Effective mass along ∇x from the ground state's density, in a rectangular lattice with plane group p2mg

In the infinite continuum, H = −∇² + (∇²√ρ)/√ρ has ground state √ρ, where

ρ = 1 + 0.35 C₁ − 0.5 C₂
C₁ = sin x sin y
C₂ = cos 2x cos y

The coordinates are the phases of the reciprocal basis vectors, in which ∇² = ∂x² + 1.5∂y². For small k along ∇x the lowest band is φ|k|². Bound φ = m/m*, which is also a mean-field condensate's superfluid fraction at this density.

Bounds are rounded outwards (lower ones down, upper ones up). Percentages come from the printed numbers.

For periodic u, the state √ρ exp(iκ(x + u)) has energy κ²J, where J = ⟨ρ|∇(x + u)|²⟩ is a mean over the cell. The best u is exact to order κ², so φ = min J. Subdividing the cell proves 0.38 ≤ ρ ≤ 1.62, so φ ≥ 0.38. By Cauchy–Schwarz, any conserved current also gives a lower bound. A uniform one gives φ ≥ 1/⟨1/ρ⟩ ≥ 0.89, and straight streamlines (Leggett) the mean of each line's harmonic mean, φ ≥ 0.89. At fixed x, ρ averages to 1, so no u(x) improves on φ ≤ 1.

Any u has a residual r = ∇·ρ∇(x + u), and correcting it would lower J by exactly ⟨r (−∇·ρ∇)⁻¹ r⟩. Replacing ρ there by its extremes puts the minimum between J − R/0.38 and J − R/1.62, where R = ⟨r (−∇²)⁻¹ r⟩. These eight waves are needed, with −∇²f = tf:

wave | t | mean square
f₁ = cos x sin y | 2.5 | 1/4
f₂ = sin 2x cos y | 5.5 | 1/4
f₃ = sin 2x | 4 | 1/2
f₄ = cos x sin 2y | 7 | 1/4
f₅ = sin 2x cos 2y | 10 | 1/4
f₆ = cos 3x sin 2y | 15 | 1/4
f₇ = sin 4x | 16 | 1/2
f₈ = sin 4x cos 2y | 22 | 1/4

∇x·∇C₁ = f₁ and ∇x·∇C₂ = −2 f₂. So u = 0 has r = 0.35 f₁ + f₂ and R = 0.35²×(1/4)/2.5 + 1²×(1/4)/5.5 ≈ 0.05770, giving 0.848 ≤ φ ≤ 0.965, which gains nothing from below. Next vary u in f₁ and f₂.

−∇·(C₁∇f₁) = (1/2) f₃ − (5/4) f₅
−∇·(C₂∇f₁) = (1/2) f₄ + (3/2) f₆
−∇·(C₁∇f₂) = (5/4) f₄ − (9/4) f₆
−∇·(C₂∇f₂) = 2 f₇ + (11/4) f₈

With coefficients c₁ and c₂, J = 1 − 0.175 c₁ − 0.5 c₂ + 0.625 c₁² + 1.375 c₂². Near its minimum, u = 0.14 f₁ + 0.18 f₂ has J ≈ 0.94230 and
r = 0.01 f₂ − 0.0245 f₃ − 0.04375 f₄ + 0.06125 f₅ + 0.24675 f₆ + 0.18 f₇ + 0.2475 f₈.
Then R ≈ 0.00297 (its largest parts being 34% from f₆, 34% from f₇ and 23% from f₈), so 0.9344 ≤ φ ≤ 0.9405. The best u has the symmetry of ∇x·∇ρ, and all such waves up to a cutoff give:

symmetrized waves in u | J ≤ | φ ≥ | φ ≤ | width/(1 − φ) | time
3 with t ≤ 5.5 | 0.9423 | 0.9344 | 0.9405 | 10% | 0.8 ms
7 with t ≤ 14.5 | 0.9421 | 0.9347 | 0.9404 | 9.3% | 0.5 ms
16 with t ≤ 28 | 0.93905 | 0.93860 | 0.93895 | 0.57% | 5 ms
37 with t ≤ 62.5 | 0.938860 | 0.938836 | 0.938854 | 0.029% | 1 ms
82 with t ≤ 135 | 0.93884905 | 0.93884889 | 0.93884901 | 0.00020% | 2 ms

So 1.06513399 ≤ m*/m ≤ 1.06513414. Second order in ρ − 1 gives 1 − 0.05770, which is provably too high, by about 5.6% of 1 − φ. Along ∇y, φ lies in [0.9619, 0.9620], so that direction is lighter.

Changing the modulation gives:

ρ | second order | certified φ
1 + 0.175 C₁ − 0.25 C₂ | 0.9856 | [0.9853, 0.9854]
1 − 0.5 C₂ | 0.9545 | [0.9526, 0.9527]
1 + 0.35 C₁ | 0.9878 | [0.9875, 0.9876]